An image state outside a dielectric

The image charge is 0.5, and its plane lies β = 4 behind the wall, so v = 0.125/(z + 4). In atomic units H = −½ d²/dz² + V on the continuum z > 0, with a hard wall at 0 and V = −v. Enclose E, the second level.

Bounds are rounded outwards (lower ones down, upper ones up), and coefficients so as to lower each tangent and raise the parabola. Gaps and percentages come from the printed numbers.

Near 0, v ≈ 0.03125 − 0.007813z, and far out v ≈ 0.125/z − 0.5/z². Since V ≥ −0.125/z, the Coulomb level with one node, n = 2, gives E ≥ −0.125²/(2·2²) = −1/512. V is convex in 1/z, so it lies above its tangent at z = 38, −0.000284 − 0.1024/z. Hence E ≥ −0.000284 − 0.1024²/(2·2²) ≥ −0.001595. V is concave in z², so it lies below the parabola −0.001779 + 0.00000005779z² that touches at z = 100. Its frequency is ω = √0.00000011558, so E ≤ −0.001779 + 3.5ω ≤ −0.000589.

Some values, each from the unrounded v:
z | z·v | V | tangent | parabola
2 | 0.0417 | −0.0208 | −0.0515 | −0.00178
7 | 0.0795 | −0.0114 | −0.0149 | −0.00178
20 | 0.104 | −0.00521 | −0.00540 | −0.00176
30 | 0.110 | −0.00368 | −0.00370 | −0.00173
50 | 0.116 | −0.00231 | −0.00233 | −0.00163
70 | 0.118 | −0.00169 | −0.00175 | −0.00150
100 | 0.120 | −0.00120 | −0.00131 | −0.00120
200 | 0.123 | −6.13e-4 | −7.96e-4 | 5.33e-4
300 | 0.123 | −4.11e-4 | −6.25e-4 | 0.00342

Temple's E ≥ ⟨H⟩ − variance/(ρ − ⟨H⟩) needs a floor ρ under all but two levels. The tangent at z = 81, with n = 3, gives −0.00007 − 0.1136²/(2·3²) ≥ −0.000787. That is used as ρ.

Lehmann's and Ritz's bounds from z (1 + αz)exp(−αz), with a geometric sequence of α chosen afresh in each row. The moments (uncertified) are Ritz's, and the variance is that of the mixture with the highest Temple bound. Gaps are relative to the binding at the best upper bound.
functions | first α | ratio | ⟨z⟩ | ⟨v⟩ | variance | lower | upper | gap/binding | seconds, given the α
2 | 0.033 | 3 | 76.7 | 0.00210 | 3.1e-8 | −0.001355 | −0.001293 | 0.047 | 0.009
3 | 0.039 | 2 | 72.5 | 0.00219 | 8.1e-9 | −0.001323 | −0.001307 | 0.012 | 0.01
4 | 0.05 | 1.5 | 66.2 | 0.00235 | 2.6e-9 | −0.0013184 | −0.0013137 | 0.0036 | 0.01
6 | 0.03 | 1.5 | 67.6 | 0.00232 | 2.8e-10 | −0.00131542 | −0.00131490 | 4.0e-4 | 0.02
9 | 0.05 | 1.3 | 67.5 | 0.00232 | 7.9e-12 | −0.0013149267 | −0.0013149187 | 6.1e-6 | 0.02
13 | 0.05 | 1.2 | 67.5 | 0.00232 | 4.0e-14 | −0.001314920254 | −0.001314920182 | 5.5e-8 | 0.03

So −0.001314920254 ≤ E ≤ −0.001314920182. Half of the variance comes from z < 49 with two functions, and from z < 4.5 with 13. Relative to the binding energy, the earlier lower bounds fall short of the best upper one by 49% (Coulomb) and 21% (tangent). The state is bound by about 35.8 meV, 3.6 nm above the wall on average.

Varying β:
β | tangent | parabola | lower | upper
1.4 | −0.001804 | −0.000619 | −0.0015999 | −0.0015998
2.8 | −0.001682 | −0.000603 | −0.0014219 | −0.0014218
4 | −0.001595 | −0.000589 | −0.0013150 | −0.0013149
5.6 | −0.001494 | −0.000574 | −0.0012069 | −0.0012068
11.2 | −0.001245 | −0.000526 | −0.0009723 | −0.0009722